Spin-3/2 Ising model on the 1/5-depleted square lattice, with J₁, J₁′, h and D

The infinite 1/5-depleted square lattice consists of the integer points (x, y) with x + 2y not divisible by 5, with metric R² = x² + y². Each site has a doubled spin S = ±1 or ±3, and H = Σ J SᵢSⱼ + Σ D Sᵢ² − Σ h Sᵢ, counting each pair once, with couplings labelled by symmetry class.

class | R² | example | pairs per site
1 | 1 | (1,0) to (2,0) | 1
1′ | 1 | (0,1) to (1,1) | 1/2

Bound the ground-state energy per site, E₀, for (J₁, J₁′, h, D) = (4, −1, 24, 2), (−5, 1, 1, 1), (5, 1, 2, 2) and (−3, −1, 1, 1).

With spatial averages M = ⟨S⟩, Q = ⟨S²⟩ and C = ⟨SᵢSⱼ⟩, the energy per site is E = J₁C₁ + (1/2)J₁′C₁′ − hM + DQ. An inequality that holds in every state of a small cluster can be averaged over all the cluster's symmetry images. That makes it a linear constraint on these moments in any configuration, periodic or not. Below, a, b, c, … are the values on a cluster's sites, in order, and brackets give the classes of their pairs. Each step adds a constraint that the last optimum violates, and minimizes E again. The steps were picked from a wider search, with the final certificate known.

For (4, −1, 24, 2), E = −24M + 2Q + 4C₁ − (1/2)C₁′. Term by term, E ≥ −221/2 at the moments (M, Q, C₁, C₁′) = (3, 1, −9, 9).
On the site a (1,0), ⟨(a−2)²⟩ = 4 − 4M + Q ≥ 1, as the sum is odd, so L₁ = 3 − 4M + Q ≥ 0. It was −8 at the last optimum; now linear programming gives E ≥ −189/2 at (3, 9, −9, 9).
On (1,0), (2,0) [in class 1], (a+b−3)² ≥ 1 gives L₂ = 4 − 6M + Q + C₁ ≥ 0. It was −14; now E ≥ −77/2 at (3, 9, 5, 9).
On the sites of L₂, −3a − 3b + ab ≥ −9 in all 4² states, so L₃ = 9 − 6M + C₁ ≥ 0. It was −4; now E ≥ −61/2 at (2, 5, 3, 9).
On (0,1), (1,1) [in class 1′], (a−b+1)² ≥ 1 gives L₄ = Q − C₁′ ≥ 0. It was −4; now E ≥ −57/2 at (2, 5, 3, 5).
The certificate is E + 57/2 = (3/2)L₂ + (5/2)L₃ + (1/2)L₄, in which no term is negative. From above, a search of periodic cells suggests S = +3 where 2x − y ≡ 1, 4 mod 5; otherwise S = −1 (4-site cell). Per cell SᵢSⱼ sums to −12 over 4 and 10 over 2 pairs, and the moments are (1, 5, −3, 5), so E₀ = −57/2.
Relative to the ordering energy (a uniformly random configuration’s energy minus this one’s), 10 + 57/2 = 77/2, the gap went 213%, 171%, 26%, 5.2%, 0, and dropping one constraint reopens it to 16% (L₂), 26% (L₃) or 5.2% (L₄).

For (−5, 1, 1, 1), E = −M + Q − 5C₁ + (1/2)C₁′. With L₁ to L₄, E ≥ −99/2 at (1, 1, 9, −9).
On the sites of L₂, (a−b+1)² ≥ 1 gives L₅ = Q − C₁ ≥ 0. It was −8; now E ≥ −87/2 at (3, 9, 9, −9).
On the sites of L₄, (a+b−1)² ≥ 1 gives L₆ = −2M + Q + C₁′ ≥ 0. It was −6; now E ≥ −81/2 at (3, 9, 9, −3).
The certificate is E + 81/2 = (1/2)L₅ + (1/2)L₆ + (9/2)(9 − C₁). Take S = −3 where 3x + y ≡ 1, 2, 8, 9 mod 10; otherwise S = +3 (8-site cell). Per cell SᵢSⱼ sums to 72 over 8 and −36 over 4 pairs, and the moments are (0, 9, 9, −9), so E₀ = −81/2.
Relative to the ordering energy, 5 + 81/2 = 91/2, the gap went 20%, 6.6%, 0, and dropping one constraint reopens it to 8.8% (L₅) or 6.6% (L₆). The simpler choice of S = +3 everywhere has moments (3, 9, 9, 9), so the certificate's nonzero term is L₆ = 12, and it lies (1/2)·12 = 6 above the lower bound.

For (5, 1, 2, 2), E = −2M + 2Q + 5C₁ + (1/2)C₁′. With L₁ to L₆, E ≥ −257/6 at (−2/3, 1, −9, −7/3).
On the sites of L₂, (a+b−1)² ≥ 1 gives L₇ = −2M + Q + C₁ ≥ 0. It was −20/3; now E ≥ −75/2 at (−3, 3, −9, −9).
On the sites of L₄, (a+b+1)² ≥ 1 gives L₈ = 2M + Q + C₁′ ≥ 0. It was −12; now E ≥ −63/2 at (0, 9, −9, −9).
The certificate is E + 63/2 = (3/2)L₇ + (1/2)L₈ + (7/2)(9 + C₁). Take S = −3 where x + y ≡ 0 mod 2; otherwise S = +3 (8-site cell). Per cell SᵢSⱼ sums to −72 over 8 and −36 over 4 pairs, which matches the optimum, so E₀ = −63/2.
Relative to the ordering energy, 10 + 63/2 = 83/2, the gap went 27%, 14%, 0, and dropping one constraint reopens it to 24% (L₇) or 14% (L₈). For general couplings the multipliers are (2J₁′ + h − 2D)/4 on L₆, (2D − J₁′)/2 on L₇, (2D − h)/4 on L₈ and (2J₁ + J₁′ − 2D)/2 on (9 + C₁). Varying h alone, the proof holds for 2 ≤ h ≤ 4.

For (−3, −1, 1, 1), E = −M + Q − 3C₁ − (1/2)C₁′. With L₁ to L₈, E ≥ −51/2 at (3, 9, 9, 9).
The certificate is E + 51/2 = (1/2)L₄ + (1/2)L₅ + (3 − M) + (5/2)(9 − C₁). Take S = +3 everywhere. Per cell SᵢSⱼ sums to 36 over 4 and 18 over 2 pairs, which matches the optimum, so E₀ = −51/2.
Relative to the ordering energy, 5 + 51/2 = 61/2, dropping one constraint reopens the gap to 6.6% (L₅). Dropping just L₄ costs nothing. As Q = 9 + L₅ − (9 − C₁), and Q ≤ 9 always, any configuration within ε of E₀ has 9 − (2/5)ε ≤ Q ≤ 9.

The searches whose results were kept took 0.09 s.